From density inequalities to an energy bound: Sn⁹⁺

Sn⁹⁺ (niobium-like tin) has 41 electrons and a fixed nucleus, with H = Σᵢ(−½∇ᵢ² − 50/rᵢ) + W (continuum, nonrelativistic, atomic units), where W sums 1/rᵢⱼ over 820 pairs. A state with density ρ has kinetic energy T ≥ K∫ρ^(5/3) with K = 2.235 (Lieb–Thirring, with Frank, Hundertmark, Jex and Nam's constant), and ⟨W⟩ ≥ D(ρ) − C∫ρ^(4/3) with C = 1.68 (Lieb–Oxford), where D is the Hartree energy. Use them to bound Sn⁹⁺'s lowest energy E.

Bounds are rounded outwards (lower ones down, upper ones up). Gaps and percentages come from the printed numbers.

The Hartree–Fock determinant [Kr] 4d⁵ ⁶S gives E ≤ −5998. It has T = 5999 against K∫ρ^(5/3) = 4419, and a repulsion 154 below its Hartree energy against the allowance C∫ρ^(4/3) = 331 (ρ spherically averaged). So Lieb–Thirring gives away 1580, or 26% of T, and Lieb–Oxford 177.

Without W, Lieb–Thirring gives E ≥ −1.471 × 50² × 41^(1/3) ≥ −12681, where the exact shells give −50²(2/2 + 8/8 + 18/18 + 13/32) ≥ −8516. To keep W, use D(ρ) ≥ ∫Vρ − D(σ), which drops D(ρ − σ) ≥ 0. Here σ is a sum of Gaussians of charges q and radii a, with the potential V = Σq erf(r/a)/r. Then E ≥ 41μ − D(σ) + ∫min[Kρ^(5/3) − Cρ^(4/3) − (50/r − V + μ)ρ], minimized over ρ at each point. With (q, a) = (0.79, 0.0093), (4.4, 0.044), (13.8, 0.14), (21.9, 0.41) and μ = −8.9, E ≥ −9514. That is still 998 below the bare shells.

Instead, apply Lieb–Thirring only to a share ε of T, just to tame the concave term, and keep the rest exact. As f(ρ) = εKρ^(5/3) − Cρ^(4/3) ≥ −C²ρ/(4εK), that costs about εT + 41C²/(4εK) = 5999ε + 12.9/ε, which suggests ε ≈ 0.046. The full bound is best at ε = 0.045, which leaves 41 electrons in h = −0.4775∇² − 50/r + V − C²/(0.18K), a shift of about 7.02. Then (q, a) = (1.3, 0.018), (6.1, 0.074), (17.7, 0.24), (15.9, 0.71) gives D(σ) ≤ 2221.22 (the unrounded sum of self-energies near 37.5, 201, 521, 142 and cross terms near 117, 108, 32.8, 485, 153, 424) and, per electron, the lower bounds 1s² −1071.82, 2s² −166.33, 2p⁶ −155.66, 3s² −41.02, 3p⁶ −36.79, 3d¹⁰ −29.06, 4s² −16.34, 4p⁶ −14.93, 4d⁵ −12.57, so E ≥ −4188.75 − 2221.22 ≥ −6410.

A better line under f is a tangent to its convex envelope g, taken at the local value of σ: f(ρ) ≥ g(σ) + g′(σ)(ρ − σ). For ε = 0.064, g = f above ρ = (C/(2εK))³ = 203, where the determinant has about 9.9 electrons. Now h = −0.468∇² − 50/r + V + g′(σ), with (q, a) = (0.18, 0.0091), (1.3, 0.021), (5.8, 0.076), (17.3, 0.23), (16.5, 0.7). The tables give its terms at a few radii (adding V's parts as rounded), and then its filled levels beside the unscreened ones.

r | σ | V | g′(σ)
0.02 | 13000 | 9 + 53 + 84 + 85 + 27 = 258 | 79.1
0.05 | 1880 | 4 + 26 + 75 + 84 + 27 = 216 | 8.67
0.1 | 640 | 2 + 13 + 54 + 80 + 26 = 175 | −1.60
0.2 | 130 | 0.9 + 6.5 + 29.0 + 67.6 + 25.9 = 129.9 | −4.93
0.5 | 7.45 | 0.4 + 2.6 + 11.6 + 34.5 + 22.7 = 71.8 | −4.93
1 | 1.12 | 0.2 + 1.3 + 5.8 + 17.3 + 15.8 = 40.4 | −4.93
2 | 0.00246 | 0.09 + 0.65 + 2.90 + 8.65 + 8.25 = 20.54 | −4.93

subshell | electrons | −50²/(1.872n²) | determinant's orbital energy | level ≥
1s | 2 | −1335 | −1047 | −1017.91
2s | 2 | −334 | −163 | −160.50
2p | 6 | −334 | −153 | −151.68
3s | 2 | −148 | −37.6 | −38.73
3p | 6 | −148 | −33.2 | −34.92
3d | 10 | −148 | −25.2 | −27.71
4s | 2 | −83.5 | −11.0 | −14.25
4p | 6 | −83.5 | −9.37 | −12.92
4d | 5 | −83.5 | −6.90 | −10.62

With D(σ) ≤ 2241.65 (the unrounded sum of self-energies near 1.42, 32.1, 177, 519, 155 and cross terms near 11.5, 15.4, 15.3, 4.79, 108, 110, 34.6, 467, 153, 437) and ∫[σg′(σ) − g(σ)] ≤ 106.67, E ≥ −3990.10 − 2241.65 − 106.67 ≥ −6339. Other shares, with σ refitted, give:

ε | constant shift: E ≥ | tangent: E ≥ | gain
0.02 | −6614 | −6609 | 5
0.03 | −6459 | −6441 | 18
0.1 | −6626 | −6368 | 258
0.3 | −8396 | −6722 | 1674

Evaluating each step in the determinant splits the gap (uncertified):

step | constant, ε = 0.045 | tangent, ε = 0.064
Lieb–Oxford | 177 | 177
Lieb–Thirring on εT | 71 | 101
replacing f by a line | 155 | 56
D(ρ − σ) | 1 | 1
the rest (orbital relaxation, mesh and rounding) | 8 | 6

The pointwise, constant and tangent bounds miss the determinant by 59%, 6.9% and 5.7% of its energy. In the last, Lieb–Oxford causes 52% of the gap. The bound −6339 closes 86% of the bare shells' gap. Onsager's smearing, which needs no share of T, gives the best bound, E ≥ −6142. The pointwise, constant and tangent bounds took 0.5, 1 and 6 seconds, but the constant one started from the σ of Onsager's bound, which took 4.